Two-sided Dirac bounds for a muon bound to a Gaussian Cr nucleus

In the continuum in three dimensions (ħ = c = 1, unit mass), the radial Dirac equations are G′ + κG/r = (1 + E − V)F and F′ − κF/r = (1 − E + V)G, with V = −0.175 erf(0.66r)/r. This models a fixed nucleus with Z = 24, with rounded parameters and no other forces, and mc² is taken as 105.7 MeV. Bound the lowest level above −1 for κ = −3 (3d5/2) and κ = 2 (3d3/2). Errors are relative to the binding energy 1 − E.

Bounds are rounded outwards (lower ones down, upper ones up). Errors come from the printed numbers; those marked "under" are worst cases, rounded up.

Eliminating F shows that Q = ∫[(G′ + κG/r)²/(1 + E − V) + (1 − E + V)G²] dr vanishes on an eigenfunction. Its denominator is positive for E > −1, as V ≤ 0. Completing the square with any guess y(r) for −F/G gives Q ≥ ∫(1 + y²)(L − E)G² dr, where L = V + (1 − y² + y′ − 2κy/r)/(1 + y²). So E ≥ inf L. Since Q falls as E rises, any G with Q < 0 at a trial energy under 1 puts a level below it (Talman's minimax). Averages are taken in G². From a simple start, and with coefficients from convex optimization, each step adds the term that does best and can be rounded and proved in interval arithmetic, with near ties going to the shorter formula. A few of the others, picked by rank, are compared with it, using unrounded and uncertified optima. The tables give L at a few radii, the lower bound's error, and the time to round and prove it. Errors are measured from the middle of a validated node count's interval.

Take κ = −3 (3d5/2). As V ≥ −0.175/r, E ≥ √(1 − (0.175/3)²) ≥ 0.99829716128 (under 0.00002%).
1. With y = 0.0291916 − 0.0000000813534r/(2 + r), y′ + 6y/r = 0.1751496/r − 0.0000001627068(7 + 3r)/(2 + r)² and L ≥ 0.99829716122, tightest at r ≈ 50.
A node count gives 0.9982971614 < E < 0.9982971616.
step | L(20) | L(37) | L(57) | L(83) | L(100) | error | time
1 | 0.99829716189 | 0.99829716126 | 0.99829716123 | 0.99829716127 | 0.99829716130 | under 0.00003% | 0.1 s
G = r³ e^(−0.058r) has ⟨V⟩ ≈ −0.00338333313 and ⟨0.058²/(1.99829726 − V)⟩ ≈ 0.00168058877, whose sum is below −0.00170274, so E ≤ 0.99829726 (0.0058%). G = r^3.01 e^(−0.0586r) has ⟨V⟩ ≈ −0.00340697654 and ⟨(0.01/r − 0.0586)²/(1.99829718 − V)⟩ ≈ 0.00170414698, whose sum is below −0.00170282, so E ≤ 0.99829718 (0.0011%). The Schrödinger equation gives about 0.99829861, rest mass included, which these bounds exclude even without the node count.

Take κ = 2 (3d3/2).
1. With y = −2.349/r + 0.027, y′ − 4y/r = 11.745/r² − 0.108/r and L ≥ 0.998237, tightest at r ≈ 48.
2. Adding r/(4 + r²) removes 99% of the error. That gain would be 99% as large with 1/(2 + r). With y = −1.5/r + 0.02915 − 0.99307r/(4 + r²), y′ − 4y/r = 7.5/r² − 0.1166/r + 0.99307(12 + 5r²)/(4 + r²)² and L ≥ 0.99829358, tightest at r ≈ 21 and 56.
3. Adding 1/(2 + r) removes 99% of the error. That gain would be 97% as large with r/√(100 + r²). With y = −2.25/r + 0.0292165 − 0.1129r/(4 + r²) − 0.137971/(2 + r), y′ − 4y/r = 11.25/r² − 0.116866/r + 0.1129(12 + 5r²)/(4 + r²)² + 0.137971(8 + 5r)/(r(2 + r)²) and L ≥ 0.9982942449, tightest at r ≈ 51.
A node count gives 0.9982942516 < E < 0.9982942517.
step | L(20) | L(37) | L(57) | L(83) | L(100) | error | time
1 | 0.998788 | 0.998264 | 0.998246 | 0.998292 | 0.998320 | 3.4% | 0.2 s
2 | 0.99829369 | 0.99829402 | 0.99829359 | 0.99829407 | 0.99829458 | 0.039% | 0.2 s
3 | 0.9982942537 | 0.9982942477 | 0.9982942453 | 0.9982942482 | 0.9982942498 | 0.00040% | 0.6 s
G = r³ e^(−0.059r) has ⟨V⟩ ≈ −0.00344166644 and ⟨(5/r − 0.059)²/(1.99829435 − V)⟩ ≈ 0.00173601219, whose sum is below −0.00170565, so E ≤ 0.99829435 (0.0058%). G = r^2.96 e^(−0.0578r) has ⟨V⟩ ≈ −0.00341722948 and ⟨(4.96/r − 0.0578)²/(1.99829428 − V)⟩ ≈ 0.00171150746, whose sum is below −0.00170572, so E ≤ 0.99829428 (0.0017%).

Without the node counts, the best bounds above put E(2) − E(−3) between −0.0003103 and −0.0003045 MeV, which fixes the sign of this spin–orbit splitting.